Proving the ground-state spin of a hexagonal bipyramid as a site energy varies

The eight sites have one orbital each, and the 18 bonds are 1–2–…–7, 1–6, 1–7, 1–8, 2–7, 2–8, 3–7, 3–8, 4–7, 4–8, 5–7, 5–8 and 6–8. The Hamiltonian is H = −t Σ hᵢⱼ + U Σ nᵢ↑nᵢ↓, where hᵢⱼ = Σσ (c†ᵢσ cⱼσ + h.c.) hops along a bond. Here t = 1 and U = 8, so energies are in units of t.

Let H(λ) be this Hamiltonian with the energy of sites 7 and 8 lowered by λ. E(S) is the finite model's lowest energy with four electrons and total spin S. Which spin is lowest at each point of 1 ≤ λ ≤ 3?

Lower bounds are rounded down (after a tiny safety margin that can shift even round values), intervals where the spin is proved are rounded inwards, and those that contain a crossing outwards. Percentages come from the printed intervals.

Values on a grid prove nothing in between, but each E is a minimum of functions linear in λ, and so is concave. It therefore lies above the chord through any two lower bounds, between their points, and below the straight line ⟨H(λ)⟩ of any one trial state, whose slope is that state's occupation of the shifted sites, with a minus sign. The lower bounds below come from verified Cholesky factorizations (the numbers of multiplets are 336 for S = 0 and 378 for S = 1; 0.3 s in all), and the lines from the lowest state at each point, rounded upwards.

λ | E(0) ≥ | line above E(0) | E(1) ≥ | line above E(1) | other spins ≥
1 | −10.0365 | −9.1482 − 0.8882λ | −10.4595 | −9.5593 − 0.9λ | −8.0001
1.6 | −11.0229 | −8.2873 − 1.7096λ | −11.0236 | −9.4543 − 0.9807λ | −8.8699
1.7 | −11.1943 | −8.2733 − 1.7181λ | −11.1223 | −9.4317 − 0.9944λ | −9.0174
2 | −11.7135 | −8.2265 − 1.7434λ | −11.5837 | −8.1362 − 1.7237λ | −9.4642
3 | −13.4986 | −8.0197 − 1.8262λ | −13.3503 | −7.9225 − 1.8092λ | −11.0001

The lines above E(0) from λ = 2 and 3 meet at λ ≈ 2.49758, at a height of −12.5808. The nearest rival chord, under E(1), is at −12.4627 there and clears both ends too, so S = 0 on that whole interval. Between λ = 1 and 1.6, the chord under E(0) minus the line −9.5593 − 0.9λ above E(1) goes from 0.4228 to −0.0236, which gives S = 1 from 1 up to 1.568. Between λ = 1.7 and 1.6, the chord under E(1) minus the line −8.2733 − 1.7181λ above E(0) goes from 0.07177 to −0.00134, which gives S = 0 from 1.7 down to 1.602. The points were chosen one at a time, each near the middle of a long stretch that was still open. Using every interval's chords and the lines from its two ends, they decide this much:

point added | proved | share of the range left open
1 and 3 | S = 1 on (1, 1.5); S = 0 on (2.62, 3) | 56%
2 | S = 1 on (1, 1.54); S = 0 on (1.8, 3) | 13%
1.7 | S = 1 on (1, 1.59); S = 0 on (1.607, 3) | 0.85%
1.6 | S = 1 on (1, 1.6007); S = 0 on (1.6014, 3) | 0.035%

The triplet and the singlet cross somewhere in 1.6007 ≤ λ ≤ 1.6014. At λ = 1.6 their lines' slopes are −0.9807 and −1.7096, so raising λ favours the singlet.